Pairing the squares of a quadratic Hamiltonian

A particle in the plane has coordinates x, y and momenta p, q, with [x, p] = [y, q] = i. Find the lowest energy E₀ of H = (p − 2y)² + (3x + q)² + (3x + 2y)² + y².

E₀ is rounded down, and the product state's energy is rounded up. Percentages come from the rounded numbers as printed.

Number the squared operators in order, with [Lⱼ, Lₖ] = icⱼₖ. Then Lⱼ² + Lₖ² ≥ |cⱼₖ|, the difference being (Lⱼ ± iLₖ)†(Lⱼ ± iLₖ). The pairings give
  c₁₂ = −3 − 2 = −5 and c₃₄ = 0: H ≥ 5
  c₁₃ = −3 and c₄₂ = 1: H ≥ 4
  c₁₄ = 0 and c₂₃ = −2: H ≥ 2

Rotating L₂, L₃ and L₄ keeps H, and turns the first pairing's bound into n·(e ± b) for any unit vector n, where e and b are the two columns above. A rotation of all four makes two pairs that commute with each other, so the best n is sharp. Here e + b = (−5, −2, −2) and e − b = (−5, −4, 2), with squared lengths 33 and 45. So E₀ = 3√5 > 6.708.

With symmetrized products, H = 18x² + 12xy + 6xq + 9y² − 4yp + p² + q². The best centred product state has √(18·1) + √(9·1) = 3 + 3√2 < 7.243, which is 8.0% too high, while the best plain pairing, 5, is 25% too low.